Weighted clusters for the transverse-field Ising antiferromagnet on a six-coordinated tetragonal net, J = (1, 0.4, 0.3), h = 0.6

Spins 1/2 with Pauli matrices X, Y, Z sit on an infinite six-coordinated tetragonal net. Its 3D cell has eight sites (A1 to A8), and A2(0,−1,0) is A2 shifted by (0,−1,0) cells. Each cell's 24 bonds form three symmetry classes:
class 1, J₁ = 1: A1–A2, A1–A2(0,−1,0), A3–A8, A3–A8(−1,0,0), A4–A6, A4–A6(1,0,0), A5–A7, A5–A7(0,−1,0) (making chains)
class 2, J₂ = 0.4: A1–A6, A1–A6(0,0,1), A2–A3, A2–A3(0,0,1), A4–A5, A4–A5(0,0,−1), A7–A8, A7–A8(0,0,1) (making chains)
class 3, J₃ = 0.3: A1–A3(0,−1,0), A1–A4, A2–A6(0,0,1), A2–A8(−1,0,1), A3–A7, A4–A7(0,−1,0), A5–A6(1,0,1), A5–A8(0,0,1) (making squares)
H = Σ J ZᵢZⱼ − h Σ Xᵢ counts each bond once, with h = 0.6. Bound the ground-state energy per site, e.

Bounds are rounded outwards (lower ones down, upper ones up), and a tiny safety margin can shift even round values. Gaps and percentages come from the printed numbers.

Let z₁, z₂, z₃ be the means of ⟨ZZ⟩ over each class and x that of ⟨X⟩ over the sites. Then e = z₁ + 0.4 z₂ + 0.3 z₃ − 0.6 x. A site's X term anticommutes with its half of its bonds, of norm 1.7. Their squares add, so e ≥ −√(0.6² + 1.7²) ≥ −1.8028.

Any state bounds e from above. These repeat a unit along the given cell vectors, perhaps with commuting or disjoint gates on top, so that interval arithmetic can evaluate them on the infinite lattice.
optimized unit | repeated by | e ≤
16 unentangled spins | (1,1,0) (1,−1,0) (0,0,1) | −1.1818
16 spins with 48 commuting gates exp(−iθSᶻSᶻ), one a bond, in local axes | (1,1,0) (1,−1,0) (0,0,1) | −1.1831
two 12-site clusters | (1,1,−1) (1,0,1) (0,1,1) | −1.1828
one 16-site cluster joined by four 4-site gates | (1,1,0) (1,−1,0) (0,0,1) | −1.1830

For Anderson's cluster bound, spread one cell's total couplings, 8 for z₁, 3.2 for z₂, 2.4 for z₃ and −4.8 for x, over the matching terms in a cluster, to make an operator W. Averaged over its symmetry copies, ⟨W⟩ = 8e in the ground state, so e ≥ λ/8 for its lowest eigenvalue λ. The weights can be tuned, and other terms added with weights that cancel over equivalent places, since neither changes that average. These are five of 46 clusters tried with tuned weights, each the best trade-off of bound and simplicity in its size range, except III, picked as a weaker contrast:
I, A1 with four of its six neighbours: A1, A3(0,−1,0), A2(0,−1,0), A6(0,0,1), A2
II, A1 with five of its six neighbours: A1, A3(0,−1,0), A2(0,−1,0), A6(0,0,1), A2, A6
III, a class-3 square with four of its twelve neighbours: A1, A4, A7(0,−1,0), A3(0,−1,0), A5, A6, A2(0,−1,0), A8(0,−1,0)
IV, A1 with its six neighbours and two further sites: A1, A4, A6, A3(0,−1,0), A2(0,−1,0), A6(0,0,1), A2, A7(0,−1,0), A4(−1,0,0)
V, A1 with its six neighbours and three further sites: A1, A4, A6, A3(0,−1,0), A2(0,−1,0), A6(0,0,1), A2, A7(0,−1,0), A5(−1,0,0), A4(−1,0,0)

The table has certified lower bounds on e, with the number of free weights in brackets. The gap is from a row's best bound to the best trial state's energy, relative to that energy's magnitude, 1.1831.
cluster | sites | bonds by class | equal weights | tuned weights | added pair terms | added three-site terms | gap | seconds
I | 5 | 2+2+2 | −1.3057 | −1.1871 (7) | −1.1864 (13) | −1.1862 (20) | 0.26% | 0.1
II | 6 | 2+3+2 | −1.3981 | −1.1863 (9) | −1.1855 (17) | −1.1855 (24) | 0.20% | 0.2
III | 8 | 4+4+4 | −1.2087 | −1.2028 (1) | none free | none free | 1.7% | 0.1
IV | 9 | 4+3+5 | −1.4431 | −1.1849 (17) | −1.1843 (56) | not run | 0.10% | 3
V | 10 | 4+4+6 | −1.4478 | −1.1848 (20) | −1.1842 (78) | not run | 0.093% | 13
On V, tuned weights close 99% of the gap from −1.4478 and added pair terms 0.23%. The 6 sites of II beat the 8 of III by 0.0173.

Number the sites of I from 1 to 5. Each row's terms share its weight evenly.
for | terms | equal weight | mean in a ground state of that W | tuned weight
z₁ | 1–3 | 4 | −0.946 | 4.8
z₁ | 1–5 | 4 | −0.935 | 3.2
z₂ | 1–4 | 1.6 | −0.385 | 2.4
z₂ | 2–3 | 1.6 | −0.344 | 0.8
z₃ | 1–2 | 1.2 | 0.323 | 0.3
z₃ | 4–5 | 1.2 | 0.348 | 2.1
x | 1 | −0.96 | 0.189 | −2.9
x | 2 | −0.96 | 0.939 | −0.1
x | 3 | −0.96 | 0.285 | −1.6
x | 4 | −0.96 | 0.921 | 0
x | 5 | −0.96 | 0.334 | −0.2
Equal weights let x be 0.189 on site 1 but 0.939 on the equivalent site 2. Tuning gives these two terms the weights −2.9 and −0.10, and both means become 0.312 in a mixture of the tuned W's lowest states. With these rounded weights, interval Cholesky factorization proves W ≥ −9.4974, so e ≥ −1.1872. The table's −1.1871 comes from a separate certificate, with the weights tuned to seven decimals.

That optimum still tells apart operators that the lattice makes equivalent. Added terms equalize the set below, the best of up to four tried, using one of the six further free weights.
added terms | mean beforehand | weight
Y₁Y₃ | 0.090 | −0.51
Y₁Y₅ | 0.105 | 0.51
The eleven earlier weights are now 0.51, 7.49, 2.92, 0.28, −0.24, 2.64, −3.23, −0.13, −0.23, 0, −1.21. With this rounding, W ≥ −9.4932, so e ≥ −1.1867, a gain of 0.0005. The table's −1.1864 comes from a separate certificate, with all 13 free weights tuned to seven decimals.

The best lower bound is the table's entry for V with added pair terms, whose certificate isn't printed. So −1.1842 ≤ e ≤ −1.1831. Diagonalizing 16 sites with periods (1,0,1) (1,0,−1) (0,1,1) gives an uncertified −1.1833.

Retuning cluster V, without added terms, at other values of h gives these bounds, beside its uncertified means:
h | e ≥ | z₁ | z₂ | z₃ | x
0 | −1.1001 | −1.00 | −1.00 | 1.00 | 0.00
0.2 | −1.1092 | −0.99 | −0.99 | 0.99 | 0.09
0.4 | −1.1369 | −0.97 | −0.96 | 0.96 | 0.19
0.8 | −1.2588 | −0.81 | −0.69 | 0.66 | 0.46
1 | −1.3704 | −0.65 | −0.32 | 0.19 | 0.65
1.4 | −1.6703 | −0.46 | −0.14 | −0.06 | 0.81
Used as a trial state at another h, the original ground state has energy e + (−x)(h − 0.6), which can't be below that row's bound. Since e ≤ −1.1831, h = 0.8 gives x ≤ (−1.2588 + 1.1831)/(−0.2) ≤ 0.379 and h = 0.4 gives x ≥ (−1.1369 + 1.1831)/0.2 ≥ 0.231.